Inner projections for two particles in a two-dimensional trap, with Lorentzian repulsion

Two particles in ℝ² have H = ½(p₁² + p₂² + r₁² + r₂²) + V in oscillator units, with V = 8/(0.25 + r²) at distance r. E is the lowest level with relative angular momentum 3 (as for polarized fermions) and an unexcited centre of mass.

Bounds are rounded outwards (lower ones down, upper ones up). Gaps come from the printed numbers.

Write the state as f(r) times the free r³ exp(−r²/4). On f, H = 5 + K + V, and means ⟨…⟩ have the weight r⁷ exp(−r²/2). Here Krᵏ = k rᵏ − k(k + 6) rᵏ⁻², so Kr² = −16 + 2r² and Kr³ = −27r + 3r³. Its levels are 0, 2, 4, … ⟨Krᵏ⟩ = 0 and ⟨r⟩ = μ = (35/16)√(π/2) ≈ 2.741625 give ⟨r²⟩ = 8, ⟨r³⟩ = 9μ, ⟨r⁴⟩ = 80, ⟨r⁵⟩ = 99μ, ⟨r⁶⟩ = 960, ⟨r⁷⟩ = 1287μ and ⟨r⁸⟩ = 13440.

Schwarz's inequality gives V ≥ |g⟩⟨g|/⟨g²/V⟩ for any g. Choosing g = (K − ε)f makes this weaker repulsion solvable: it lifts as many of K's levels above ε as the quadratic form G = ⟨fg⟩ + ⟨g²/V⟩ has negative directions. Try f = 1, with Kf = 0 and 1/V = (0.25 + r²)/8:
⟨(0.25 + r²)f²⟩ = ⟨1/4 + r²⟩ = 1/4 + 8 = 33/4.
So G = (33/32)ε² − ε, negative from 0 to 0.970. Hence E − 5 ≥ 0.969.

At ε = 1.083, one level must be lifted:
f = 1 + 0.32r² − 0.03r³
g = −6.203 + 0.81r + 0.29344r² − 0.05751r³
⟨fg⟩ ≈ ⟨−6.203 + 0.81r − 1.69152r² + 0.38778r³ + 0.0696008r⁴ − 0.0272064r⁵ + 0.0017253r⁶⟩ ≈ −8.10615
⟨g²/V⟩ ≈ ⟨1.202413 − 0.3140269r + 4.716391r² − 1.218956r³ − 0.3732602r⁴ + 0.1475505r⁵ − 0.0007790395r⁶ − 0.004218934r⁷ + 0.000413425r⁸⟩ ≈ 8.10495.
G ≈ −0.00120 < 0, so E − 5 ≥ 1.083. Bazley's projection on 1, 2, 4, 8 and 16 of K's eigenfunctions gives 0.969, 1.069, 1.0837, 1.08527 and 1.0853982.

Building f from the first n of 1, r², r³, …, with Rayleigh–Ritz in the same, encloses E − 5. Gaps are relative to V's shift of this level, about 1.09.
n | lower | upper | gap | time
2 | 1.069 | 1.093 | 2.2% | 9 ms
3 | 1.0831 | 1.0861 | 0.28% | 60 ms
4 | 1.08503 | 1.08549 | 0.042% | 10 ms
6 | 1.085390 | 1.085407 | 0.0016% | 20 ms
8 | 1.08540389 | 1.08540453 | 5.9×10⁻⁵% | 30 ms
12 | 1.0854044698 | 1.0854044710 | 1.1×10⁻⁷% | 60 ms
So 6.0854044698 ≤ E ≤ 6.0854044710.